Order of two Bloch levels at k = (0, 1, 0) in a base-centred orthorhombic lattice with space group Aea2

A particle in the infinite continuum has H = −∇² + V, with

V = −0.8 C₁ − 0.5 C₂ − C₃
C₁ = cos x cos y sin z
C₂ = sin 2z
C₃ = sin 2x sin y cos z

The coordinates are the phases bᵢ·r of the conventional cell's reciprocal basis, so ∇² = ∂x² + 0.75∂y² + 1.25∂z², with energies in units of ħ²b₁²/2m. Reciprocal vectors G = (h, j, l) have integer entries with j + l even, and |G|² = h² + 0.75j² + 1.25l².

At Bloch vector k = (0, 1, 0), sector A is even under (x, y, z) → (−x, −y, z), and odd under (−x + π, y + π, z). Sector B is even under (x + π, −y + π, z), and odd under (−x + π, y + π, z). Bound their lowest levels, E_A and E_B, and Δ = E_B − E_A.

Bounds are rounded outwards (lower ones down, upper ones up). Percentages and bounds on Δ come from the printed numbers.

Term by term V ≥ −(0.8×1 + 0.5×1 + 1×1) = −2.3, and subdividing the cell proves V ≥ v = −1.36.

Sector A has symmetrized waves of kinetic energy 0.75, 1.75, 2.25, …, of which twelve are needed.

function | kinetic energy t | mean square
f₁ = cos y | 0.75 | 1/2
f₂ = cos x cos z | 2.25 | 1/4
f₃ = cos x sin z | 2.25 | 1/4
f₄ = cos 2x cos y | 4.75 | 1/4
f₅ = cos x cos 2y sin z | 5.25 | 1/8
f₆ = cos y cos 2z | 5.75 | 1/4
f₇ = cos y sin 2z | 5.75 | 1/4
f₈ = sin x sin y sin 2z | 6.75 | 1/8
f₉ = sin 2x sin 2y cos z | 8.25 | 1/8
f₁₀ = cos 2x cos y cos 2z | 9.75 | 1/8
f₁₁ = cos x cos 3z | 12.25 | 1/4
f₁₂ = sin 3x sin y sin 2z | 14.75 | 1/8

C₁f₁ = (1/2) f₃ + (1/2) f₅
C₂f₁ = f₇
C₃f₁ = (1/2) f₉
Vf₁ = −0.4 f₃ − 0.4 f₅ − 0.5 f₇ − 0.5 f₉
C₁f₃ = (1/4) f₁ + (1/4) f₄ − (1/4) f₆ − (1/4) f₁₀
C₂f₃ = (1/2) f₂ − (1/2) f₁₁
C₃f₃ = (1/4) f₈ + (1/4) f₁₂
Vf₃ = −0.2 f₁ − 0.25 f₂ − 0.2 f₄ + 0.2 f₆ − 0.25 f₈ + 0.2 f₁₀ + 0.25 f₁₁ − 0.25 f₁₂

So f₁ has energy θ = 0.75, and squared couplings (after normalization) w₃ = 0.4²/2 = 0.08, w₅ = 0.4²/4 = 0.04, w₇ = 0.5²/2 = 0.125 and w₉ = 0.5²/4 = 0.0625. Orthogonal to f₁ and f₃, H ≥ t + v ≥ 1.75 − 1.36 = 0.39. So E = 0.389 is a lower bound if the Schur complement of H − E on f₁ and f₃ is nonnegative. Each other function lowers that by at most the product of its couplings over t + v − E, which leaves 1/2 × [[a, b], [b, c]], with
a = 0.361 − 0.04/3.501 − 0.125/4.001 − 0.0625/6.501 ≥ 0.3087
c = 0.9305 − 0.03125/0.501 − 0.02/3.001 − 0.02/4.001 − 0.015625/5.001 − 0.01/8.001 − 0.03125/10.501 − 0.015625/13.001 ≥ 0.8479
b = −0.2
As a > 0 and ac ≥ b², E_A ≥ 0.389. From above, f₁ + u f₃ has energy (0.75 − 0.4 u + 1.125 u²)/(1 + 0.5 u²), and u = 0.26 gives E_A ≤ 0.699.

Sector B starts at t = 0.75, 1.75, 4.75, …, of which twelve are needed.

function | t | mean square
g₁ = sin y | 0.75 | 1/2
g₂ = sin 2x sin z | 5.25 | 1/4
g₃ = sin 2x cos z | 5.25 | 1/4
g₄ = cos x sin 2y sin z | 5.25 | 1/8
g₅ = sin y sin 2z | 5.75 | 1/4
g₆ = sin y cos 2z | 5.75 | 1/4
g₇ = sin x cos y sin 2z | 6.75 | 1/8
g₈ = sin 2x cos 2y cos z | 8.25 | 1/8
g₉ = sin 3x cos y sin 2z | 14.75 | 1/8
g₁₀ = sin 2x sin 3z | 15.25 | 1/4
g₁₁ = cos 4x sin y | 16.75 | 1/4
g₁₂ = cos 4x sin y cos 2z | 21.75 | 1/8

C₁g₁ = (1/2) g₄
C₂g₁ = g₅
C₃g₁ = (1/2) g₃ − (1/2) g₈
Vg₁ = −0.5 g₃ − 0.4 g₄ − 0.5 g₅ + 0.5 g₈
C₁g₃ = (1/4) g₇ + (1/4) g₉
C₂g₃ = (1/2) g₂ + (1/2) g₁₀
C₃g₃ = (1/4) g₁ + (1/4) g₆ − (1/4) g₁₁ − (1/4) g₁₂
Vg₃ = −0.25 g₁ − 0.25 g₂ − 0.25 g₆ − 0.2 g₇ − 0.2 g₉ − 0.25 g₁₀ + 0.25 g₁₁ + 0.25 g₁₂

Here θ = 0.75, and w₃ = 0.5²/2 = 0.125, w₄ = 0.4²/4 = 0.04, w₅ = 0.5²/2 = 0.125 and w₈ = 0.5²/4 = 0.0625. Keeping g₁ and g₃, with E = 0.389 below 1.75 − 1.36:
a = 0.361 − 0.04/3.501 − 0.125/4.001 − 0.0625/6.501 ≥ 0.3087
c = 2.4305 − 0.03125/3.501 − 0.03125/4.001 − 0.01/5.001 − 0.01/13.001 − 0.03125/13.501 − 0.03125/15.001 − 0.015625/20.001 ≥ 2.4058
b = −0.25
As a > 0 and ac ≥ b², E_B ≥ 0.389. From above, g₁ + u g₃ has energy (0.75 − 0.5 u + 2.625 u²)/(1 + 0.5 u²), and u = 0.11 gives E_B ≤ 0.723.

So far −0.31 ≤ Δ ≤ 0.334, which leaves the order open. Now let P project on a sector's n functions of least kinetic energy, listed above or not. Ritz's upper bound ignores the rest. Schur's lower bound keeps the couplings to them, but lowers V to −1.36 among them. Aronszajn's lowers W = V + 1.36 ≥ 0 to WP(PWP)⁻¹PW, and also bounds the second level, which Temple's inequality needs.

sector | n | Ritz (upper) | Schur | Aronszajn | Temple | (upper − best lower)/splitting | time
A | 1 | 0.75 | 0.38 | 0.38 | no bound | 1438% | 4 ms
A | 4 | 0.698 | 0.640 | 0.643 | 0.432 | 214% | 2 ms
A | 9 | 0.664 | 0.652 | 0.652 | 0.589 | 47% | 3 ms
A | 20 | 0.65491 | 0.65436 | 0.65437 | 0.64820 | 2.1% | 3 ms
A | 44 | 0.654444 | 0.654418 | 0.654418 | 0.653926 | 0.10% | 8 ms
A | 99 | 0.65442009 | 0.65441998 | 0.65441998 | 0.65441662 | 0.00043% | 22 ms
B | 1 | 0.75 | 0.38 | 0.38 | no bound | 1438% | 4 ms
B | 3 | 0.750 | 0.655 | 0.661 | 0.371 | 346% | 3 ms
B | 7 | 0.714 | 0.669 | 0.671 | 0.519 | 167% | 4 ms
B | 18 | 0.68041 | 0.68011 | 0.68012 | 0.67641 | 1.1% | 5 ms
B | 41 | 0.680207 | 0.680140 | 0.680141 | 0.679032 | 0.26% | 9 ms
B | 91 | 0.68014491 | 0.68014482 | 0.68014483 | 0.68014220 | 0.00031% | 20 ms

Hence 0.02572474 ≤ Δ ≤ 0.02572493, and A is lower. Among all the levels at this k (uncertified), E_A is band 1 and E_B is band 2.

First-order perturbation theory gives Δ = 0, missing the splitting. Second order gives 0.75 − 0.08/1.5 − 0.04/4.5 − 0.125/5 − 0.0625/7.5 ≈ 0.6544444 for A, which is provably too high, by about 0.095% of |Δ|. For B it gives 0.75 − 0.165/4.5 − 0.125/5 − 0.0625/7.5 ≈ 0.6800000, which is provably too low, by about 0.56% of |Δ|.

Against E_A ≈ 0.65442, at n = 9 the Ritz value, 0.66308, is 0.00866 too high and the Schur bound, 0.65270, is 0.00172 too low. The omitted part of the state has mean kinetic energy 8.4 and mean potential −0.1 (uncertified), where the bound assumes −1.36. Giving every omitted function the least of their kinetic energies, 6.75, makes the Schur bound 0.64893, which multiplies its error by 3.2. Using the floor −2.3 instead makes the Schur bound 0.65089, which multiplies its error by 2.1.